14 s and d bosons between the U(5) and O(6) limits: the lowest L = 2 level

In the interacting boson model of a nucleus, 14 bosons occupy one s and five d states. With n_d the number of d bosons, d̃_m = (−1)^m d_(−m) and T_k = [d† × d̃] coupled to rank k,
H = 30 n_d − Q·Q + 2 T₃·T₃, Q = d†s + s†d̃,
in units of the quadrupole strength. Bound E, the lowest energy with angular momentum L = 2.

After allowing for any numerical error, bounds are rounded outwards (lower ones down, upper ones up), and gaps come from the printed numbers. In the pair matrices, diagonal elements are rounded down, and the others away from zero.

Q is a generator of O(6), and Q·Q = σ(σ + 4) − τ(τ + 3) in the labels of O(6) and O(5). Also T₃·T₃ = τ(τ + 3)/2 − L(L + 1)/10. So at L = 2, H = f − σ(σ + 4), with f = 30 n_d + 2 τ(τ + 3) − 1.2, and E is at least the sum of the parts' minima. This L allows τ = 1, 2, 4, 5, 7, … with n_d = τ, τ + 2, …, and f is least at n_d = 1, τ = 1. With σ ≤ 14, E ≥ 36.8 − 252 ≥ −215.20. The two parts both conserve τ, and together are tridiagonal in n_d, since σ(σ + 4) = 14·18 − P†P with P = d̃·d̃ − s². At τ = 1 the diagonal is (−59.2, −31.2, 12.8, 72.8, 148.8, 240.8, 348.8) and the off-diagonal −(√2184, √3960, √4752, √4368, √3000, √1224), with no eigenvalue below −112.72. Next, τ = 2 has none below −89.41, τ = 4 none below −23.37 and τ = 5 none below 18.74, nor do the remaining τ. So E ≥ −112.72, which is sharp up to rounding, as these matrices are all of H.

H is also a sum over 91 pairs, once one-body terms are shared among 13 partners. On the pair states (s², d²) of spin 0, (sd, d²) of spin 2 and d² of spin 4, the pair Hamiltonian, rounded so that its lowest eigenvalues can only fall, is [−0.7693, −4.4722; −4.4722, −0.7077], [0.0615, 0; 0, 8.0923] and 5.2923, with lowest eigenvalues ≥ −5.2109, 0.0615 and 5.2923. So E ≥ 91·(−5.2109) ≥ −474.20. Fixing ⟨L·L⟩ = 6 gives −223.18. That optimum is no state, since its unrounded moments give ⟨|d†s − s†d̃|²⟩ ≈ −179 and ⟨T₃·T₃⟩ ≈ −21.

Squares of one-body operators can't be negative, so they can be subtracted from H first, as can any multiple of L·L − 6, which vanishes in this sector. The best choice, rounded, is O₁†·O₁ + 6.45 T₃·T₃ + 0.445 (L·L − 6), with O₁ = −0.35 d†s + 0.62 s†d̃. The pair matrices become [−0.8342, −3.5017; −3.5017, 20.8625], [−1.3928, 0; 0, −1.3875] and −1.3875, with lowest eigenvalues ≥ −1.3854, −1.3928 and −1.3875. So E ≥ 91·(−1.3928) ≥ −126.75. Unrounded, the bound is −126.24. Reoptimized, it falls to −145.38 without the squares of rank 2 and −138.08 without T₃·T₃, while any other one kind can be left out to these digits.

The lowest L = 2 states of the three symmetry limits, and diagonalization (564 states), give upper bounds. The relaxations' moments are uncertified.
source | bound on E | ⟨n_d⟩ | ⟨n_d²⟩ | ⟨Q·Q⟩ | ⟨T₃·T₃⟩
U(5) vibrator | ≤ −59.19 | 1.00 | 1.00 | 92.00 | 1.40
O(6) γ-soft rotor | ≤ −59.19 | 6.20 | 42.23 | 248.00 | 1.40
SU(3) rotor | ≤ 79.60 | 9.02 | 84.75 | 209.43 | 9.14
diagonalization | ≤ −112.71 | 2.83 | 10.67 | 200.50 | 1.40
with squares (30 ms) | ≥ −126.24 | 2.36 | 10.12 | 197.13 | 0.00
pairs and L·L (20 ms) | ≥ −223.18 | 3.63 | 50.77 | 290.26 | −20.86
So −112.72 ≤ E ≤ −112.71, with the lower bound from the tridiagonal matrices. Relative to the quadrupole energy 200.50, the gaps are 51% for the separate Casimirs, 55% for pairs with ⟨L·L⟩ fixed and 6.7% with squares. Those last two fix only the mean of L·L, and mixing 3/406 of the true L = 28 level into the L = 0 one meets that at the energy (3/406)·481.60 + (403/406)·(−127.76) ≈ −123.26, which no positivity condition could exclude.

Two lower bounds and the upper bound, for even L up to 8:
L | tridiagonal | with squares | E ≤
0 | −127.77 | −128.91 | −127.76
2 | −112.72 | −126.24 | −112.71
4 | −92.21 | −120.01 | −92.20
6 | −66.71 | −109.03 | −66.70
8 | −36.57 | −88.21 | −36.56
E(2) − E(0) lies between 15.04 and 15.06, and the ratio [E(4) − E(0)]/[E(2) − E(0)] between 2.36 and 2.37, which excludes a harmonic vibrator's 2 and a rigid rotor's 10/3.